A bound from hypervirial identities for a quartic-plus-sextic potential in two dimensions

(a) A particle in two dimensions has H = −∇² + V with V = r⁶/2 + 4r⁴ (ħ²/2m = 1). E₀ is its lowest energy. Bound E₀ from below using only the relations between the moments of an eigenstate.
(b) As in (a), with V = 2r⁶ + 4r⁴.
(c) As in (a), with V = 9r⁶ + 4r⁴.

Bounds are rounded outwards (lower ones down, upper ones up). Gaps and percentages come from the rounded numbers as printed.

(a) The ground state has no node, so work among radial states. Here ∇²ψ = ψ″ + ψ′/r, with weight r.

In an eigenstate the commutator of H with rⁿ⁺¹ d/dr averages to zero. Eliminating ψ′² by the equation of motion leaves E⟨rⁿ⟩ = ⟨rⁿV + rⁿ⁺¹V′/(2n + 2)⟩ − (n³/(4(n + 1)))⟨rⁿ⁻²⟩. A combination of these reads E⟨w⟩ = ⟨wU⟩, and if its weight w(r) is positive then E ≥ inf U.

Here
  n = 0: E = ⟨2r⁶ + 12r⁴⟩
  n = 2: E⟨r²⟩ = ⟨r⁸ + 20r⁶/3 − 2/3⟩
  n = 4: E⟨r⁴⟩ = ⟨4r¹⁰/5 + 28r⁸/5 − 16r²/5⟩
The weight w = r⁴ − 3r²/2 + 5/8 = (r² − 3/4)² + 1/16 gives wU = 4r¹⁰/5 + 41r⁸/10 − 35r⁶/4 + 15r⁴/2 − 16r²/5 + 1, and
  (8r⁴ − 12r² + 5)(U − 4/3) = 32r¹⁰/5 + 164r⁸/5 − 70r⁶ + 148r⁴/3 − 48r²/5 + 4/3 = (432/25)(r² − 5/18)² + (32/5)r⁶(r² − 1)² + (228/5)r⁴(r² − 191/228)² + 299r⁴/5700 ≥ 0
so E₀ ≥ 4/3 > 1.33.

Upper bound. The mean energy of any trial state is at least E₀. The state ψ = e^(−ar²/2) has ⟨rⁿ⁺²⟩/⟨rⁿ⟩ = (n + 2)/(2a), and kinetic energy a. So ⟨H⟩ = a + 3/a³ + 8/a², which has a minimum near a = 2.68, and a = 5/2 gives E₀ ≤ 5/2 + 24/125 + 32/25 = 993/250 < 3.98.

So 1.33 ≤ E₀ ≤ 3.98, a gap of 68% of the zero-point energy. Numerically (uncertified) E₀ ≈ 3.872. On the same scale the lower bound misses it by 66%, and the upper by 2.8%.

(b) Here
  n = 0: E = ⟨8r⁶ + 12r⁴⟩
  n = 2: E⟨r²⟩ = ⟨4r⁸ + 20r⁶/3 − 2/3⟩
  n = 4: E⟨r⁴⟩ = ⟨16r¹⁰/5 + 28r⁸/5 − 16r²/5⟩
The weight w = r⁴ − 4r²/3 + 1/2 = (r² − 2/3)² + 1/18 gives wU = 16r¹⁰/5 + 4r⁸/15 − 44r⁶/9 + 6r⁴ − 16r²/5 + 8/9, and
  (6r⁴ − 8r² + 3)(U − 13/8) = 96r¹⁰/5 + 8r⁸/5 − 88r⁶/3 + 105r⁴/4 − 31r²/5 + 11/24 = (r² − 1/6)²[(r² − 2/3)²(96r²/5 + 168/5) + 136r²/15 + 47/30] + 83r⁴/180 + r²/18 ≥ 0
so E₀ ≥ 13/8 = 1.625.

Upper bound. The state ψ = e^(−ar²/2) has ⟨rⁿ⁺²⟩/⟨rⁿ⟩ = (n + 2)/(2a), and kinetic energy a. So ⟨H⟩ = a + 12/a³ + 8/a², which has a minimum near a = 3.03, and a = 3 gives E₀ ≤ 3 + 4/9 + 8/9 = 13/3 < 4.334.

A more flexible state does better. Take ψ = (1 + 2r²)φ with φ = e^(−5r²/2), so that ψ′/φ = −10r³ − r. Averaging over the normalized φ², ⟨rⁿ⁺²⟩/⟨rⁿ⟩ = (n + 2)/10, so ⟨r²⟩ = 1/5, ⟨r⁴⟩ = 2/25, ⟨r⁶⟩ = 6/125, ⟨r⁸⟩ = 24/625 and ⟨r¹⁰⟩ = 24/625. Then
  norm = ⟨4r⁴ + 4r² + 1⟩ = 8/25 + 4/5 + 1 = 53/25
  kinetic = ⟨100r⁶ + 20r⁴ + r²⟩ = 24/5 + 8/5 + 1/5 = 33/5
  potential = ⟨8r¹⁰ + 24r⁸ + 18r⁶ + 4r⁴⟩ = 192/625 + 576/625 + 108/125 + 8/25 = 1508/625
and E₀ ≤ (33/5 + 1508/625)/(53/25) = 5633/1325 < 4.252.

So 1.625 ≤ E₀ ≤ 4.252, a gap of 62% of the zero-point energy. Numerically (uncertified) E₀ ≈ 4.2148. On the same scale the lower bound misses it by 61%, and the upper bounds 4.334 and 4.252 by 2.8% and 0.88%.

(c) Here
  n = 0: E = ⟨36r⁶ + 12r⁴⟩
  n = 2: E⟨r²⟩ = ⟨18r⁸ + 20r⁶/3 − 2/3⟩
  n = 4: E⟨r⁴⟩ = ⟨72r¹⁰/5 + 28r⁸/5 − 16r²/5⟩
The weight w = r⁴ − 6r²/5 + 2/5 = (r² − 3/5)² + 1/25 gives wU = 72r¹⁰/5 − 16r⁸ + 32r⁶/5 + 24r⁴/5 − 16r²/5 + 4/5, and
  (5r⁴ − 6r² + 2)(U − 7/4) = 72r¹⁰ − 80r⁸ + 32r⁶ + 61r⁴/4 − 11r²/2 + 1/2 = (121/8)(r² − 2/11)² + 72r⁶(r² − 2/3)² + 16r⁸ + r⁴/8 ≥ 0
so E₀ ≥ 7/4 = 1.75.

Upper bound. The state ψ = e^(−ar²/2) has ⟨rⁿ⁺²⟩/⟨rⁿ⟩ = (n + 2)/(2a), and kinetic energy a. So ⟨H⟩ = a + 54/a³ + 8/a², which has a minimum near a = 3.87, and a = 4 gives E₀ ≤ 4 + 27/32 + 1/2 = 171/32 < 5.344.

A more flexible state does better. Take ψ = (1 + 2r²)φ with φ = e^(−3r²), so that ψ′/φ = −12r³ − 2r. Averaging over the normalized φ², ⟨rⁿ⁺²⟩/⟨rⁿ⟩ = (n + 2)/12, so ⟨r²⟩ = 1/6, ⟨r⁴⟩ = 1/18, ⟨r⁶⟩ = 1/36, ⟨r⁸⟩ = 1/54 and ⟨r¹⁰⟩ = 5/324. Then
  norm = ⟨4r⁴ + 4r² + 1⟩ = 2/9 + 2/3 + 1 = 17/9
  kinetic = ⟨144r⁶ + 48r⁴ + 4r²⟩ = 4 + 8/3 + 2/3 = 22/3
  potential = ⟨36r¹⁰ + 52r⁸ + 25r⁶ + 4r⁴⟩ = 5/9 + 26/27 + 25/36 + 2/9 = 263/108
and E₀ ≤ (22/3 + 263/108)/(17/9) = 1055/204 < 5.172.

So 1.750 ≤ E₀ ≤ 5.172, a gap of 67% of the zero-point energy. Numerically (uncertified) E₀ ≈ 5.1332. On the same scale the lower bound misses it by 66%, and the upper bounds 5.344 and 5.172 by 4.1% and 0.76%.